Density-matrix bounds for the 1-borylvinyl radical (H₂BCCH₂) as it twists about B–C1, (5e, 5o)

The model geometry is C2, with these bond lengths in Å: C1–C2 1.30; B–C2 1.49; C1–H1, C1–H2 1.09; B–H3, B–H4 1.20. Angles: C1–C2–B 180°, H1–C1–C2 122°, H3–B–C2 120°. Dihedrals: H1–C1–B–H3 −81°, H2–C1–B–H3 99°. From there the two halves turn rigidly about B–C1, until the dihedral H1–C1–B–H3 is θ = 0°, 20°, 40°, 55°, 70°, 80° and 90°. At each point H is the Coulomb Hamiltonian of 5 electrons in the 5 natural orbitals of a ²B CASSCF/cc-pVDZ solution, with 8 inner orbitals (6 a, 2 b) kept full. This finite model is defined by its integrals in double precision, and its lower bounds say nothing about the continuum.

Orbitals at 80° (C2 labels; main atomic weights):
1 (a): σ(C1–C2); C1 2p 37%, C2 2p 33%
2 (b): π(C1–C2); C1 2p 52%, C2 2p 47%
3 (b): π(B–C2); C2 2p 69%, B 2p 24%
4 (b): π*(C1–C2); C2 2p 50%, C1 2p 48%
5 (a): σ*(C1–C2); C2 2s 30%, C1 2p 25%, C1 2s 24%

E(θ) is H's lowest doublet eigenvalue, in millihartree (mEh) from −102.665 hartree. The correlation energy will mean its depth below Φ, the high-spin determinant of these orbitals with most weight in that state. How do the lower bounds hold up along this path, and what do they prove about its shape?

Energy bounds are rounded outwards (lower ones down, upper ones up). The gaps and percentages that follow come from the printed numbers.

⟨H⟩ is linear in the one- and two-electron density matrices (the moments), so its minimum under conditions that every state obeys is a lower bound, here certified in interval arithmetic. The minimizing moments are called the optimum. With annihilators a, occupations n = a†a and their total N, ⟨B†B⟩ ≥ 0 for any linear combination B of monomials aa (D), a†a† (Q) or a†a (G). For aaa (T1) or a†aa (T2), the three-electron terms cancel in ⟨B†B + BB†⟩ ≥ 0. With S_z = S = 1/2, the sum rules are ⟨X(N↑ − 3)⟩ = ⟨X(N↓ − 2)⟩ = ⟨XS₊⟩ = 0 for X = 1 or a†a.

Full CI gives the trial state Ψ (²B), which is numerically exact, so the gaps below are the lower bounds' own slack.
θ | natural occupations | weight of Φ | correlation energy | E ≤
0° | 1.98 1.92 1.00 0.08 0.02 | 0.95 | 54.5 | −32.600
20° | 1.98 1.92 1.00 0.08 0.02 | 0.95 | 54.2 | −37.169
40° | 1.98 1.93 1.00 0.07 0.02 | 0.95 | 53.8 | −45.294
55° | 1.98 1.93 1.00 0.07 0.02 | 0.95 | 53.8 | −50.053
70° | 1.98 1.93 1.00 0.07 0.02 | 0.95 | 54.0 | −52.958
80° | 1.98 1.93 1.00 0.07 0.02 | 0.95 | 54.1 | −53.942
90° | 1.98 1.93 1.00 0.07 0.02 | 0.95 | 54.1 | −54.260

Lower bounds, with each gap as a share of the correlation energy:
θ | DQ | DQG | DQG+T1 | DQG+T1+T2
0° | −121.6 (163%) | −34.397 (3.3%) | −32.946 (0.63%) | −32.623 (0.042%)
20° | −127.2 (166%) | −39.061 (3.5%) | −37.519 (0.65%) | −37.191 (0.041%)
40° | −136.5 (170%) | −47.117 (3.4%) | −45.641 (0.64%) | −45.314 (0.037%)
55° | −141.8 (171%) | −51.769 (3.2%) | −50.397 (0.64%) | −50.073 (0.037%)
70° | −145.0 (170%) | −54.567 (3.0%) | −53.299 (0.63%) | −52.978 (0.037%)
80° | −146.1 (170%) | −55.498 (2.9%) | −54.282 (0.63%) | −53.962 (0.037%)
90° | −146.4 (170%) | −55.792 (2.8%) | −54.598 (0.62%) | −54.279 (0.035%)
mean seconds | 0.03 | 0.06 | 0.1 | 0.5

Next is the DQG optimum, uncertified. An eigenvalue is the least value of a condition's mean square over B with coefficients of norm 1 (– if above −10⁻⁵).
θ | DQG gap | largest difference from Ψ's occupations | T1 eigenvalue | T2 eigenvalue | gap closed by T1
0° | 1.797 | 0.0056 | −0.0022 | −0.0038 | 81%
20° | 1.892 | 0.0052 | −0.0019 | −0.0034 | 82%
40° | 1.823 | 0.0047 | −0.0017 | −0.0030 | 81%
55° | 1.716 | 0.0045 | −0.0016 | −0.0027 | 80%
70° | 1.609 | 0.0044 | −0.0015 | −0.0025 | 79%
80° | 1.556 | 0.0044 | −0.0016 | −0.0024 | 78%
90° | 1.532 | 0.0045 | −0.0016 | −0.0026 | 78%

At 0°, Ψ has the leading weights |22100⟩ 0.948, |20120⟩ 0.032, |11111⟩ 0.0086 (digits are occupations of that point's natural orbitals, in order). The DQG optimum violates T2, for example on orbitals 1 [σ(C1–C2)], 3 [on C2] and 5 [σ*(C1–C2)]. Take B₁ = a†₃↑a₁↓a₁↑ and B₂ = a†₃↓a₅↓a₁↓ (braces are anticommutators).
rounded mean of | Ψ | DQG
{B₁†, B₁} = n₁↑n₁↓(1−n₃↑) + (1−n₁↑)(1−n₁↓)n₃↑ = n₃↑ + n₁↑n₁↓ − n₁↑n₃↑ − n₁↓n₃↑ | 0.0077 | 0.0075
{B₂†, B₂} = n₁↓(1−n₃↓)n₅↓ + (1−n₁↓)n₃↓(1−n₅↓) | 0.0019 | 0.0006
{B₁†, B₂} = −[n₁↓ + (1−n₁↓)]a†₁↑a†₃↓a₅↓a₃↑ = −a†₁↑a†₃↓a₅↓a₃↑ | 0.0035 | 0.0045
In the last column the cross term's size exceeds the Cauchy–Schwarz limit √(0.0075×0.0006) = 0.0021. For B = B₁ − 2B₂, ⟨B†B + BB†⟩ = 0.0075 + 4×0.0006 − 4×0.0045 = −0.0081, against 0.0013 in Ψ. Alone, this 2×2 block, the better of two tried, gives E ≥ −34.177, closing 12% of the gap.

At 20°, where the DQG gap is largest in mEh, Ψ has the leading weights |22100⟩ 0.950, |20120⟩ 0.030, |11111⟩ 0.0085. The DQG optimum violates T2, for example on orbitals 1 [σ(C1–C2)], 3 [on C2] and 5 [σ*(C1–C2)]. Take B₁ = a†₃↑a₁↓a₁↑ and B₂ = a†₃↓a₅↓a₁↓.
rounded mean of | Ψ | DQG
{B₁†, B₁} = n₁↑n₁↓(1−n₃↑) + (1−n₁↑)(1−n₁↓)n₃↑ = n₃↑ + n₁↑n₁↓ − n₁↑n₃↑ − n₁↓n₃↑ | 0.0075 | 0.0074
{B₂†, B₂} = n₁↓(1−n₃↓)n₅↓ + (1−n₁↓)n₃↓(1−n₅↓) | 0.0017 | 0.0006
{B₁†, B₂} = −[n₁↓ + (1−n₁↓)]a†₁↑a†₃↓a₅↓a₃↑ = −a†₁↑a†₃↓a₅↓a₃↑ | −0.0029 | −0.0038
In the last column the cross term's size exceeds the Cauchy–Schwarz limit √(0.0074×0.0006) = 0.0021. For B = B₁ + 2B₂, ⟨B†B + BB†⟩ = 0.0074 + 4×0.0006 − 4×0.0038 = −0.0054, against 0.0027 in Ψ. Alone, this 2×2 block gives E ≥ −38.947, closing 6.0% of the gap.

That optimum also violates T1, for example on orbitals 1 [σ(C1–C2)], 3 [on C2] and 5 [σ*(C1–C2)]. Take B₁ = a₃↓a₁↓a₁↑ and B₂ = a₅↓a₃↑a₁↓.
rounded mean of | Ψ | DQG
{B₁†, B₁} = n₁↑n₁↓n₃↓ + (1−n₁↑)(1−n₁↓)(1−n₃↓) = 1 − n₁↑ − n₁↓ − n₃↓ + n₁↑n₁↓ + n₁↑n₃↓ + n₁↓n₃↓ | 0.0072 | 0.0066
{B₂†, B₂} = n₁↓n₃↑n₅↓ + (1−n₁↓)(1−n₃↑)(1−n₅↓) | 0.0017 | 0.0006
{B₁†, B₂} = −[n₁↓ + (1−n₁↓)]a†₁↑a†₃↓a₅↓a₃↑ = −a†₁↑a†₃↓a₅↓a₃↑ | −0.0029 | −0.0038
In the last column the cross term's size exceeds the Cauchy–Schwarz limit √(0.0066×0.0006) = 0.0020. For B = B₁ + 2B₂, ⟨B†B + BB†⟩ = 0.0066 + 4×0.0006 − 4×0.0038 = −0.0062, against 0.0024 in Ψ. Alone, this 2×2 block gives E ≥ −38.949, closing 5.9% of the gap.

At 80°, Ψ has the leading weights |22100⟩ 0.955, |20120⟩ 0.028, |11111⟩ 0.0090. The DQG optimum violates T2, for example on orbitals 1 [σ(C1–C2)], 3 [π(B–C2)] and 5 [σ*(C1–C2)]. Take B₁ = a†₃↑a₁↓a₁↑ and B₂ = a†₃↓a₅↓a₁↓.
rounded mean of | Ψ | DQG
{B₁†, B₁} = n₁↑n₁↓(1−n₃↑) + (1−n₁↑)(1−n₁↓)n₃↑ = n₃↑ + n₁↑n₁↓ − n₁↑n₃↑ − n₁↓n₃↑ | 0.0058 | 0.0059
{B₂†, B₂} = n₁↓(1−n₃↓)n₅↓ + (1−n₁↓)n₃↓(1−n₅↓) | 0.0014 | 0.0006
{B₁†, B₂} = −[n₁↓ + (1−n₁↓)]a†₁↑a†₃↓a₅↓a₃↑ = −a†₁↑a†₃↓a₅↓a₃↑ | −0.0024 | −0.0032
In the last column the cross term's size exceeds the Cauchy–Schwarz limit √(0.0059×0.0006) = 0.0019. For B = B₁ + 2B₂, ⟨B†B + BB†⟩ = 0.0059 + 4×0.0006 − 4×0.0032 = −0.0045, against 0.0018 in Ψ. Alone, this 2×2 block gives E ≥ −55.387, closing 7.1% of the gap.

That optimum also violates T1, for example on orbitals 1 [σ(C1–C2)], 3 [π(B–C2)] and 5 [σ*(C1–C2)]. Take B₁ = a₃↓a₁↓a₁↑ and B₂ = a₅↓a₃↑a₁↓.
rounded mean of | Ψ | DQG
{B₁†, B₁} = n₁↑n₁↓n₃↓ + (1−n₁↑)(1−n₁↓)(1−n₃↓) = 1 − n₁↑ − n₁↓ − n₃↓ + n₁↑n₁↓ + n₁↑n₃↓ + n₁↓n₃↓ | 0.0058 | 0.0057
{B₂†, B₂} = n₁↓n₃↑n₅↓ + (1−n₁↓)(1−n₃↑)(1−n₅↓) | 0.0014 | 0.0006
{B₁†, B₂} = −[n₁↓ + (1−n₁↓)]a†₁↑a†₃↓a₅↓a₃↑ = −a†₁↑a†₃↓a₅↓a₃↑ | −0.0024 | −0.0032
In the last column the cross term's size exceeds the Cauchy–Schwarz limit √(0.0057×0.0006) = 0.0018. For B = B₁ + 2B₂, ⟨B†B + BB†⟩ = 0.0057 + 4×0.0006 − 4×0.0032 = −0.0047, against 0.0018 in Ψ. Alone, this 2×2 block gives E ≥ −55.422, closing 4.9% of the gap.

One point's lower bound and another's upper bound enclose E(0°) − E(90°), which the trial energies put at 21.66.
conditions | at least | at most | width over that
DQG | −34.397 − (−54.260) = 19.863 | −32.600 − (−55.792) = 23.192 | 15%
DQG+T1 | −32.946 − (−54.260) = 21.314 | −32.600 − (−54.598) = 21.998 | 3.2%
DQG+T1+T2 | −32.623 − (−54.260) = 21.637 | −32.600 − (−54.279) = 21.679 | 0.19%
DQG+T1+T2 proves that 90° is the lowest of these points in this orbital space, whereas DQG+T1 cannot rule out 80°.